The one-dimensional soft-Coulomb model of [H–Li–H–H]²⁺

Four electrons on a continuous line repel by w(r) = 1/√(r² + 0.5625), in atomic units. Fixed nuclei of charges 1, 3, 1 and 1 at x = −4, −1.5, 0 and 4 attract each with v(x) = −1/√((x + 4)² + 0.5625) − 3/√((x + 1.5)² + 0.5625) − 1/√(x² + 0.5625) − 1/√((x − 4)² + 0.5625). E is the lowest singlet. Nuclear repulsion is not included.

Bounds, including those on v, orbital energies and Onsager's cost, are rounded outwards (lower ones down, upper ones up). Gaps and the percentage recovered come from the printed numbers.

Cutting the line at ±11 with Neumann conditions can only lower E, and v ≥ −0.615 outside. With one, two, three or four electrons out there, their repulsion dropped and the rest bounded as below, the energy is at least −9.336 − 0.615 = −9.951, −7.536 − 2 × 0.615 = −8.766, −4.255 − 3 × 0.615 = −6.100 or −4 × 0.615 = −2.460. So a lower bound for |x| < 11 holds on the whole line, up to −9.951.

At the nuclei, v(−4) = −4/3 − 3/√6.8125 − 1/√16.5625 − 1/√64.5625 = −2.853, v(−1.5) = −1/√6.8125 − 4 − 1/√2.8125 − 1/√30.8125 = −5.160, v(0) = −1/√16.5625 − 3/√2.8125 − 4/3 − 1/√16.5625 = −3.614 and v(4) = −1/√64.5625 − 3/√30.8125 − 1/√16.5625 − 4/3 = −2.244. Inside the cuts, orbitals 1 to 5 have energies of at least −4.255, −3.044, −2.444, −1.951, −1.765. Dropping w gives E ≥ −2 × 4.255 − 2 × 3.044 = −14.598.

Onsager: w is positive definite, so the four electrons with countercharges 0.7, 1.6, 0.9 and 0.4 at −4, −1.5, 0 and 4 have energy ≥ 0, self-terms included. In place of their repulsion, v becomes −0.3/√((x + 4)² + 0.5625) − 1.4/√((x + 1.5)² + 0.5625) − 0.1/√(x² + 0.5625) − 0.6/√((x − 4)² + 0.5625), at a cost of ½(4 + 0.7² + 1.6² + 0.9² + 0.4²)w(0) + 1.44w(1.5) + 1.12w(2.5) + 0.99w(4) + 0.64w(5.5) + 0.28w(8) ≤ 7.028. The new levels inside the cuts give E ≥ −2 × 1.564 − 2 × 0.897 − 7.028 = −11.950, recovering 66% of w's effect (about 3.99).

A preliminary trial state gives E ≤ −10.6. Bazley's inequality w ≥ P[P(w + c)⁻¹P]⁻¹P − c holds for any projection P and shift c > 0. If P keeps the orbital products with energy under the cutoff −10.6 + 6c, all others stay at or above −10.6, and a finite matrix gives the bound. Projected singly, the pairs in the orbitals (1,1,2,2), even or odd under exchange, would trade means for harmonic means:
pair | number | ⟨w⟩ | 1/⟨1/(w + 0.1)⟩ − 0.1
(1,1) even | 1 | 1.004 | 0.924
(1,2) odd | 3 | 0.754 − 0.128 ≈ 0.626 | 0.565
(1,2) even | 1 | 0.754 + 0.128 ≈ 0.882 | 0.770
(2,2) even | 1 | 0.724 | 0.567
First order is about −14.598 + 1.004 + 3 × 0.626 + 0.882 + 0.724 ≈ −10.110. The cutoff −10 keeps 131 singlets and gives −10.644. The best trial state's main configurations in the first eight orbitals have these uncertified weights.
orbitals | energy | in that matrix's lowest state | in the best trial state
(1,1,2,4) | −2 × 4.255 − 3.044 − 1.951 = −13.505 | 0.3913 | 0.3878
(1,1,2,2) | −2 × 4.255 − 2 × 3.044 = −14.598 | 0.3401 | 0.3394
(1,1,3,3) | −2 × 4.255 − 2 × 2.444 = −13.398 | 0.0573 | 0.0575
(1,1,2,5) | −2 × 4.255 − 3.044 − 1.765 = −13.319 | 0.0459 | 0.0416
(1,1,4,4) | −2 × 4.255 − 2 × 1.951 = −12.412 | 0.0334 | 0.0349
(1,1,3,4) | −2 × 4.255 − 2.444 − 1.951 = −12.905 | 0.0308 | 0.0316
(1,1,2,3) | −2 × 4.255 − 3.044 − 2.444 = −13.998 | 0.0288 | 0.0300
all others | – | 0.0724 | 0.0772

Rayleigh–Ritz with walls at ±11 gives upper bounds, and gaps are relative to w's effect, 3.99.
c | cutoff | Neumann states | lower | upper | gap | time
0.1 | −10 | 131 | −10.644 | −10.606 | 0.95% | 90 ms
0.3 | −8.8 | 332 | −10.626 | −10.610 | 0.40% | 0.16 s
0.7 | −6.4 | 1458 | −10.6160 | −10.6117 | 0.11% | 1.4 s
So −10.6160 ≤ E ≤ −10.6117. The trial state has ⟨Σw⟩ ≈ 3.12 and largest natural occupations 1.991, 1.739, 0.229, 0.036, with 0.80, 1.81, 1.01 and 0.38 electrons nearest to x = −4, −1.5, 0 and 4.

Moving the four nuclei gives:
spacings | nuclear repulsion | that plus E
1.5, 0.5, 3 | 6.9445 | [−5.585, −5.574]
2, 1, 3.5 | 5.2177 | [−6.2799, −6.2713]
2.5, 1.5, 4 | 4.09459 | [−6.5215, −6.5171]
3, 2, 4.5 | 3.3551 | [−6.592, −6.577]
4, 3, 5.5 | 2.4609 | [−6.642, −6.626]
The total falls at each step outwards.